Two strictly correlated electrons in a Gaussian cloud with a power-law core

In continuous three-dimensional space, two electrons have a density ρ that is the sum of a part ∝ (1 + r²/4)⁻⁵, holding 1.2, and a part ∝ exp(−r²/9), holding 0.8. Pairs at distance d repel with w = 1/d. V is the least mean repulsion of any plan, a joint distribution of the two positions with density ρ.

Bounds on the repulsion are rounded outwards (lower ones down, upper ones up). Gaps come from the printed numbers.

The distance is at most r₁ + r₂, with equality on opposite sides of the centre. Its mean is therefore at most ∫rρ ≈ 1.2·1.358 + 0.8·3.385 ≈ 4.338, and as w is falling and convex, V ≥ w(∫rρ) ≥ 0.230. Placing the second electron at −r₁ gives V ≤ ∫ρ/(4r) ≤ 0.381. Convexity also makes it best to match small radii with large ones, since swapping partners brings two distances closer together whenever one pair has both larger radii. With N(r) the mean number within r, the optimal plan has N(r₁) = t and N(r₂) = 2 − t, for t uniform in (0, 1). The two radii meet at r = 1.73.

To bound its energy, cut t into K equal slices. Since w is convex, a pair's mean repulsion in a slice is at least w at its mean distance (Jensen), and at most the chord of w there, drawn across all distances that the positions' ranges allow (w at the least, if they are unbounded). For K = 5, with the chords from unrounded radii:
t | inner radius | outer radius | mean distance | repulsion ≥ | ≤
0 to 0.2 | 0 to 0.691 | 4.34 to ∞ | 0.4989 + 5.328 | 0.1716 | 0.2306
0.2 to 0.4 | 0.691 to 0.945 | 3.37 to 4.34 | 0.822 + 3.82 | 0.2154 | 0.2193
0.4 to 0.6 | 0.945 to 1.18 | 2.66 to 3.37 | 1.06 + 3.00 | 0.2463 | 0.2497
0.6 to 0.8 | 1.18 to 1.43 | 2.12 to 2.66 | 1.300 + 2.376 | 0.2720 | 0.2752
0.8 to 1 | 1.43 to 1.73 | 1.73 to 2.12 | 1.572 + 1.914 | 0.2868 | 0.2897

Averaging over the slices, with the last upper bound standing for V in gap/V:
K | V ≥ | V ≤ | gap/V | time
1 | 0.230 | 0.579 | 146% | <0.01 s
2 | 0.236 | 0.314 | 33% | <0.01 s
5 | 0.23842 | 0.25290 | 6.1% | 0.01 s
20 | 0.23900 | 0.24061 | 0.67% | 0.04 s
100 | 0.239076 | 0.239241 | 0.069% | 0.2 s
500 | 0.2390833 | 0.2391044 | 0.0088% | 0.9 s

The dual certificate is the Kantorovich potential u, with u′(r) = w′(r + f), where f is the partner's radius, and u(∞) = 0. Then u(r₁) + u(r₂) − w(d) is greatest on the plan, where it equals 0.461, so V = ∫ρu − 0.461. Uncertified values:
r | N(r) | f | w(r + f) | u(r) | u(f)
0.23 | 0.010 | 7.03 | 0.138 | 0.458 | 0.141
0.41 | 0.051 | 5.74 | 0.163 | 0.453 | 0.170
0.61 | 0.147 | 4.70 | 0.188 | 0.447 | 0.202
0.82 | 0.297 | 3.82 | 0.216 | 0.439 | 0.237
1 | 0.447 | 3.18 | 0.239 | 0.429 | 0.270
1.2 | 0.619 | 2.60 | 0.263 | 0.417 | 0.307
1.4 | 0.779 | 2.17 | 0.280 | 0.402 | 0.339
1.6 | 0.920 | 1.87 | 0.288 | 0.386 | 0.363
1.8 | 1.042 | 1.66 | 0.289 | 0.369 | 0.381
2.4 | 1.311 | 1.285 | 0.271 | 0.321 | 0.411
3.4 | 1.608 | 0.935 | 0.231 | 0.258 | 0.433
4.7 | 1.853 | 0.609 | 0.188 | 0.202 | 0.447